Moment hierarchy for the spin-1 Heisenberg model on the bilayer square lattice, J = (0.8, 1)

Spins 1 sit on the infinite bilayer square lattice. Its 2D cell has two sites (A1, A2), and A1(1,0) is A1 shifted by (1,0) cells. Each cell's five bonds form two symmetry classes:
class 1, J₁ = 0.8: A1–A1(1,0), A1–A1(0,1), A2–A2(1,0), A2–A2(0,1) (in a layer, making separate nets)
class 2, J₂ = 1: A1–A2 (rungs, making dimers)
H = Σ J Sᵢ·Sⱼ counts each bond once, with ħ = 1. Bound the ground-state energy per site, e.

Bounds and proved ranges are rounded outwards (lower ends down, upper ends up), and a tiny safety margin can shift even round values. Gaps and percentages come from the printed numbers.

Let c₁, c₂ be the means of ⟨S·S⟩ over each class. Then e = 1.6 c₁ + 0.5 c₂. Squares give a first bound. Their four-spin terms cancel by S×S = iS, and an unbonded pair is given its extreme S·S.
Let S be A1's spin, and L₁ the sum over A1(1,0), A1(−1,0), A1(0,1), A1(0,−1) and L₂ the spin of A2. For U = −5S − 0.8 L₁ − L₂ + iS×(0.8 L₁ + L₂) and V = 5 + S·(0.8 L₁ + L₂),
  0 ≤ U†·U + V² = 75 + 22.08 S·L₁ + 27S·L₂ + 1.92 L₁² + 4.8 L₁·L₂ + 3L₂².
On average S·L₁ = 4c₁, S·L₂ = c₂, L₁² ≤ 20, L₁·L₂ ≤ 4 and L₂² = 2, so 88.32 c₁ + 27c₂ ≥ −138.6.
Multiplying by 0.01812 gives e ≥ −2.51144 + R, with the remainder R = −0.00036 c₁ + 0.01076 c₂ (rounded away from zero). Since c₁ ≤ 1 and c₂ ≥ −2, R ≥ −0.02188. So e ≥ −2.5334.

Any state bounds e from above. These repeat a unit along the given cell vectors, perhaps with commuting or disjoint gates on top, so that interval arithmetic can evaluate them on the infinite lattice.
optimized unit | repeated by | e ≤
four unentangled spins | (1,1) (1,−1) | −2.1 + 10⁻⁶
four spins with 10 commuting gates exp(−iθSᶻSᶻ), one a bond, in local axes | (1,1) (1,−1) | −2.3225
two 8-site clusters | (2,2) (2,−2) | −2.26 + 10⁻⁶
two 10-site clusters joined by four 3-site and four 2-site gates | (3,−1) (1,3) | −2.3196

The matrix ⟨P†Q⟩ over any list of operators is positive semidefinite in every state. A ground state averaged over symmetries keeps its energy, so entries can be equated under translations and 16 point operations, and many vanish or coincide by spin symmetries and time reversal. Optimizing over the remaining entries, or moments, is a semidefinite program, whose dual certificate is verified in interval arithmetic. The list is centred on A1, with 1 included, and reach is the sum of an operator's sites' distances from the centre, in bonds. For example, with A1, A1(1,0), A2 as sites 0 to 2, the matrix's real part, summed over components, includes
P \ Q | S₀ | S₁ | S₂ | iS₀×S₁ | iS₀×S₂
S₀ | 2 | c₁ | c₂ | −c₁ | −c₂
S₁ | c₁ | 2 | ⟨S₁·S₂⟩ | c₁ | 0
S₂ | c₂ | ⟨S₁·S₂⟩ | 2 | 0 | c₂
iS₀×S₁ | −c₁ | c₁ | 0 | 4 − c₁ − ⟨(S₀·S₁)²⟩ | 2⟨S₁·S₂⟩ − Re⟨(S₀·S₁)(S₀·S₂)⟩
iS₀×S₂ | −c₂ | 0 | c₂ | 2⟨S₁·S₂⟩ − Re⟨(S₀·S₁)(S₀·S₂)⟩ | 4 − c₂ − ⟨(S₀·S₂)²⟩

rung | operators added (how many) | moments | e ≥ | relative gap to −2.3225 | uncertified c₁, c₂ | seconds
1 | Sᵢ to reach 1 (6) | 5 | −4.2001 | 81% | −2.00, −2.00 | <0.1
2 | Sᵢ to reach 5 (102) | 65 | −4.2001 | 81% | −2.00, −2.00 | 0.1
3 | Sᵢ·Sⱼ on bonds to reach 7 (125) | 199 | −4.2001 | 81% | −2.00, −2.00 | 0.3
4 | Sᵢ×Sⱼ on bonds to reach 5 (65) | 331 | −2.4501 | 5.5% | −1.15, −1.23 | 0.9
5 | rank-2 SᵢSⱼ on bonds to reach 5 (65) | 331 | −2.4500 | 5.5% | −1.15, −1.23 | 1
6 | products of spins two steps apart to reach 2 (66) | 688 | −2.4036 | 3.5% | −1.12, −1.21 | 2
7 | three-spin products to reach 3 (120) | 1385 | −2.3930 | 3.0% | −1.12, −1.21 | 6
8 | Sᵢ to reach 7 (198); Sᵢ·Sⱼ on bonds to reach 11 (305); Sᵢ×Sⱼ on bonds to reach 7 (125); rank-2 SᵢSⱼ on bonds to reach 13 (425); products of spins two steps apart to reach 4 (276) | 4593 | −2.3871 | 2.8% | −1.12, −1.21 | 120
Rank 2 is the symmetric traceless part of the tensor product, and pairs two steps apart get all three products. Three-spin products live on connected triples, as Sᵢ(Sⱼ·Sₖ) and Sᵢ·(Sⱼ×Sₖ). The levels of a two-arm star require c₁ + c₂ ≥ −3, but rungs 1, 2 and 3 have −4.00, −4.00 and −4.00. Rung 4 has −2.38.

Starting from rung 7's −2.3930, each group of operators is either dropped or extended by one shell, and the extensions' gains were used to choose rung 8:
operators | e ≥ if dropped | next reach (how many) | moments | e ≥ if extended
Sᵢ | −2.4539 | 6 (146) | 1610 | −2.3916
Sᵢ·Sⱼ on bonds | −2.3981 | 9 (205) | 1544 | −2.3930
Sᵢ×Sⱼ on bonds | −2.4313 | 7 (125) | 1632 | −2.3903
rank-2 SᵢSⱼ on bonds | −2.3930 | 7 (125) | 1632 | −2.3930
products of spins two steps apart | −2.4015 | 4 (276) | 1984 | −2.3909
three-spin products | −2.4036 | 4 (152) | 1646 | −2.3928
Dropping Sᵢ costs most, 0.0609 or 86% of that rung's gap. Of the extensions that were run, that of Sᵢ×Sⱼ on bonds gains most, 0.0027 or 3.8% of that rung's gap.

Rung 8 raises the −2.5334 worked out above to −2.3871, with a separate certificate that isn't printed. So −2.3871 ≤ e ≤ −2.3225, which is 0.2225 to 0.2871 below the unentangled state's −2.1. Quantum Monte Carlo on 968 sites at temperature 1/20 gives an uncertified −2.3680 ± 0.0006, 30% of the way from the lower bound to the upper. Minimizing and maximizing a mean under rung 7 and e ≤ −2.3225 bounds it too.
symmetry-averaged mean | rung 8, uncertified | best trial state | proved range
c₁ | −1.115 | −1.092 | −1.173 to −0.995
c₂ | −1.205 | −1.152 | −1.460 to −0.893
S·S on A1–A1(1,1) (2 steps) | 0.904 | not run | 0.723 to 0.986
S·S on A1–A2(1,0) (2 steps) | 0.926 | not run | 0.746 to 0.990
S·S on A1–A2(1,1) (3 steps) | −0.893 | not run | −1.069 to −0.637
S·S on A1–A1(2,1) (3 steps) | −0.860 | not run | −1.031 to −0.551
S·S on A1–A2(2,1) (4 steps) | 0.850 | not run | not run

At other values of J₁, rung 7 and a state with commuting gates, its repeating unit and angles chosen afresh for each row, give these bounds, beside the rung's uncertified means:
J₁ | e ≥ | e ≤ | relative gap | c₁ | c₂ | S·S on A1–A1(1,1)
0.2 | −1.1536 | −1.0925 | 5.6% | −0.79 | −1.67 | 0.62
0.4 | −1.5273 | −1.4729 | 3.7% | −1.02 | −1.42 | 0.83
0.6 | −1.9511 | −1.8902 | 3.2% | −1.09 | −1.29 | 0.89
1 | −2.8439 | −2.7620 | 3.0% | −1.13 | −1.15 | 0.92
1.2 | −3.3000 | −3.2056 | 2.9% | −1.14 | −1.10 | 0.92
1.6 | −4.2211 | −4.0994 | 3.0% | −1.16 | −1.04 | 0.92